Anticommutation bounds for the Kitaev–Heisenberg model on an 11-site fragment of the honeycomb lattice

With Pauli matrices X, Y, Z on 11 sites, H is the sum of
−2XᵢXⱼ − YᵢYⱼ − ZᵢZⱼ on i–j = 2–5, 3–4, 6–9
−XᵢXⱼ − 2YᵢYⱼ − ZᵢZⱼ on i–j = 1–3, 5–6, 7–10, 9–11
−XᵢXⱼ − YᵢYⱼ − 2ZᵢZⱼ on i–j = 3–6, 4–7, 5–8, 9–10
Bound its lowest eigenvalue E₀.

Bounds, including those on the stars' eigenvalues, are rounded outwards (lower ones down, upper ones up). Percentages come from the printed bounds.

The 33 terms alone give E₀ ≥ −11×2 − 22×1 = −44. If strings P anticommute in pairs, (Σ cP)² = Σ c². Split H into such groups, and add up their minima:
  −2X₂X₅ − 2Y₅Y₆ − 2Z₅Z₈ ≥ −√12
  −Y₂Y₅ − Z₅Z₆ − X₅X₈ ≥ −√3
  −Z₂Z₅ − X₅X₆ − Y₅Y₈ ≥ −√3
  −2X₃X₄ − 2Y₁Y₃ − 2Z₃Z₆ ≥ −√12
  −Y₃Y₄ − Z₁Z₃ − X₃X₆ ≥ −√3
  −Z₃Z₄ − X₁X₃ − Y₃Y₆ ≥ −√3
  −2X₆X₉ − 2Y₉Y₁₁ − 2Z₉Z₁₀ ≥ −√12
  −Y₆Y₉ − Z₉Z₁₁ − X₉X₁₀ ≥ −√3
  −Z₆Z₉ − X₉X₁₁ − Y₉Y₁₀ ≥ −√3
  −X₇X₁₀ − Y₄Y₇ ≥ −√2
  −2Y₇Y₁₀ − 2Z₄Z₇ ≥ −√8
  −Z₇Z₁₀ − X₄X₇ ≥ −√2
So E₀ ≥ −3×√12 − 6×√3 − 2×√2 − √8 ≥ −26.442.

Or split H into stars, each with half of each of one site's bonds. Their lowest eigenvalues are at least −1.001 for {1,2,8,11}, −2.225 for {3,5,6,9} and −1.68 for {4,7,10}, so E₀ ≥ −17.944.

From above, take a stabilizer state with Y₂Y₅ = Y₃Y₄ = Y₆Y₉ = Y₁Y₃ = Y₅Y₆ = Y₇Y₁₀ = Y₉Y₁₁ = Y₃Y₆ = Y₄Y₇ = Y₅Y₈ = +1. Then Y₉Y₁₀ = Y₃Y₄·Y₆Y₉·Y₇Y₁₀·Y₃Y₆·Y₄Y₇ = +1. The other 22 terms average 0, as each anticommutes with one of these (X₂X₅ with Y₅Y₆, Z₂Z₅ with Y₅Y₆, X₃X₄ with Y₁Y₃, Z₃Z₄ with Y₁Y₃, X₆X₉ with Y₅Y₆, Z₆Z₉ with Y₅Y₆, X₁X₃ with Y₃Y₄, Z₁Z₃ with Y₃Y₄, …). So E₀ ≤ −4×2 − 7×1 = −15.

A Lanczos vector on 2048 states certifies E₀ ≤ −16.10804. Relative to that upper bound, the groups are 64% off, the stars 11% and the stabilizer state 6.9%. A moment bound minimizes ⟨H⟩ requiring only ⟨O†O⟩ ≥ 0, for O in the span of 1 and:
  the 33 single Paulis (165 moments after symmetry): no gain over −44
  the 33 terms, knowing only which anticommute (Lovász): E₀ ≥ −26.442, 64% off
  the terms, with their true products (438 moments, 0.1 s): E₀ ≥ −17.001, 5.5% off
  + all strings on a site or bond (1005 moments, 0.3 s): E₀ ≥ −16.623, 3.2% off
  + products of touching terms (4446 moments, 19 s): E₀ ≥ −16.168, 0.37% off

Uncertified means of each type of term:
term | Lovász | last relaxation | a ground state
XX on 2–5, 3–4, 6–9 | 0.577 | 0.304 | 0.277
YY on 2–5, 3–4, 6–9 | 0.577 | 0.226 | 0.294
ZZ on 2–5, 3–4, 6–9 | 0.577 | 0.407 | 0.373
XX on 1–3, 5–6, 7–10, … | 0.609 | −0.140 | −0.132
YY on 1–3, 5–6, 7–10, … | 0.609 | 0.613 | 0.649
ZZ on 1–3, 5–6, 7–10, … | 0.609 | 0.477 | 0.428
XX on 3–6, 4–7, 5–8, … | 0.609 | −0.080 | −0.100
YY on 3–6, 4–7, 5–8, … | 0.609 | 0.439 | 0.494
ZZ on 3–6, 4–7, 5–8, … | 0.609 | 0.595 | 0.561